Pairing of 28 active electrons in shells on a sphere's surface: quasi-spin bounds

The model keeps four levels (l=0, l=1, l=2, l=3) at ε = 0, 1, 3, 6 (in model units), with room for Ω = 1, 3, 5, 7 time-reversed pairs. All 28 electrons are paired (seniority 0). With p_j pairs in level j, and S₊ = Σ S_j₊ creating a pair in any state,
H = 2 p₂ + 6 p₃ + 12 p₄ − G S₊S₋, G = 0.6.
Bound the lowest energy E in this sector.

Bounds are rounded outwards (lower ones down, upper ones up), and the terms that go into them to the safe side. Gaps come from the printed numbers, unless stated otherwise.

The levels are quasi-spins 1/2, 3/2, 5/2, 7/2, with S_j₊S_j₋ = p_j(Ω_j − p_j + 1). The Fermi sea p = (1, 3, 5, 5) gives E ≤ 96 − 0.6·(1·1 + 3·1 + 5·1 + 5·3) = 81.6. The total quasi-spin is ≤ 8, so its Casimir gives S₊S₋ ≤ 14·3 = 42 and E ≥ 96 − 0.6·42 = 70.8. The state φ that attains 42 fills each level to 7/8, and has energy (7/8)·120 − 25.2 ≤ 79.80.

Hole pairs as bosons. The full levels have Σ 2ε_jΩ_j = 120, and S₊S₋ = S₋S₊ + 12. Since Ω_j − p_j ≥ S_j₋S_j₊/Ω_j, Cauchy–Schwarz shows that each of the 2 missing pairs takes away at most z, for any z > 12 with G Σ Ω_j/(z − 2ε_j) ≤ 1. At z = 18.725 that sum is 0.6·(1/18.725 + 3/16.725 + 5/12.725 + 7/6.725) < 1, so E ≥ 120 − 7.2 − 2·18.725 ≥ 75.35.

Two-level pieces. Write H as a sum of three pieces, each with one step of the spectrum and a share of G, so that E is at least the sum of their minima. With q pairs above level k, a piece is tridiagonal in q, for two quasi-spins that Perron–Frobenius makes maximal.
k | piece | quasi-spins | q | lowest ≥
1 | 2 q − 0.006 S₊S₋ | 1/2, 15/2 | 13 to 14 | 25.759
2 | 4 q − 0.126 S₊S₋ | 2, 6 | 10 to 12 | 35.432
3 | 6 q − 0.468 S₊S₋ | 9/2, 7/2 | 5 to 7 | 14.946
Piece 1 has diagonal (25.76, 27.832) and off-diagonal −0.006·(√28). Shifted by −25.759, its pivots are 0.00100, 1.1 > 0.
Piece 2 has diagonal (35.716, 40.472, 45.732) and off-diagonal −0.126·(√88, √72). Shifted by −35.432, its pivots are 0.284, 0.121, 0.83 > 0.
Piece 3 has diagonal (18.768, 22.896, 28.896) and off-diagonal −0.468·(√108, √112). Shifted by −14.946, its pivots are 3.82, 1.76, 0.020 > 0.
Summing all three, E ≥ 76.13.

Cauchy–Schwarz. Here the hole ordering S₊S₋ = S₋S₊ + 12 does better. With weights w = 0.035, 0.119, 0.268, 0.578 of sum 1, S₋S₊ ≤ Σ S_j₋S_j₊/w_j, so H ≥ Σ f_j(p_j) − 7.2 with convex f_j:
f₁ = −(0.6/0.035)(p + 1)(1 − p), increments 17.14
f₂ = 2 p − (0.6/0.119)(p + 1)(3 − p), increments −3.04, 7.04, 17.13
f₃ = 6 p − (0.6/0.268)(p + 1)(5 − p), increments −0.72, 3.76, 8.24, 12.72, 17.19
f₄ = 12 p − (0.6/0.578)(p + 1)(7 − p), increments 6.81, 8.89, 10.96, 13.04, 15.11, 17.19, 19.27
The 14 smallest increments end at 17.19 (next: 17.19) and give p = (1, 3, 4, 6), so E ≥ 0 + 6 + 12.805 + 64.733 − 7.2 ≥ 76.338.

Barta. No off-diagonal element of H is positive, so E is at least the least local energy Hψ/ψ of any ψ > 0. With the amplitude Π x_j^p_j on each placement of the 14 pairs, Hψ/ψ = Σ 2ε_j p_j − G[14 + (Σ p_j/x_j)(Σ (Ω_j − p_j) x_j)]. For x = 1, 0.89, 0.68, 0.36, the five lowest of the 9 fillings p and the highest are
(1, 3, 5, 5): 96 − 0.6·(14 + 25.6127·0.72) ≥ 76.535
(1, 3, 3, 7): 108 − 0.6·(14 + 28.227·1.36) ≥ 76.566
(0, 2, 5, 7): 118 − 0.6·(14 + 29.0446·1.89) ≥ 76.663
(0, 3, 4, 7): 114 − 0.6·(14 + 28.6976·1.68) ≥ 76.672
(1, 2, 4, 7): 112 − 0.6·(14 + 28.574·1.57) ≥ 76.683
(0, 3, 5, 6): 108 − 0.6·(14 + 27.3904·1.36) ≥ 77.249
So E ≥ 76.535.

The projected BCS state (S₁₊ + 0.89 S₂₊ + 0.67 S₃₊ + 0.35 S₄₊)¹⁴|0⟩/14! has a squared norm of about 9.08×10⁻⁶, the t¹⁴ coefficient of (1 + t) (1 + 0.7921 t)³ (1 + 0.4489 t)⁵ (1 + 0.1225 t)⁷. It has ⟨p⟩ ≈ 0.970, 2.89, 4.67, 5.47 and, from unrounded values, Σ 2ε_j⟨p_j⟩ ≤ 99.4361 and ⟨S₊S₋⟩ ≥ 37.92134, so E ≤ 99.4361 − 0.6·37.92134 ≤ 76.6833. Barta's least and greatest local energies Hψ/ψ for a converged ψ > 0 (9 components, 10 ms) give 76.6825 ≤ E ≤ 76.6826, with ⟨p⟩ ≈ 0.971, 2.89, 4.68, 5.47. That upper bound is a gain of 4.9174 on the sea, of which this projected state misses 0.014%.

The column G = 0.6 gives the gap from each lower bound above to 76.6826, as a share of that gain. The other two use their own gains, and retuned, unrounded bounds.
method | G = 0.15 | G = 0.6 | G = 2.4 | time
Casimir | 681% | 120% | 23% | <1 ms
bosons | 98% | 27% | 14% | 80 ms
two-level pieces | 25% | 11% | 0.92% | 40 ms
Cauchy–Schwarz | 0.48% | 7.0% | 14% | 70 ms
Barta | 11% | 3.0% | 0.17% | 10 ms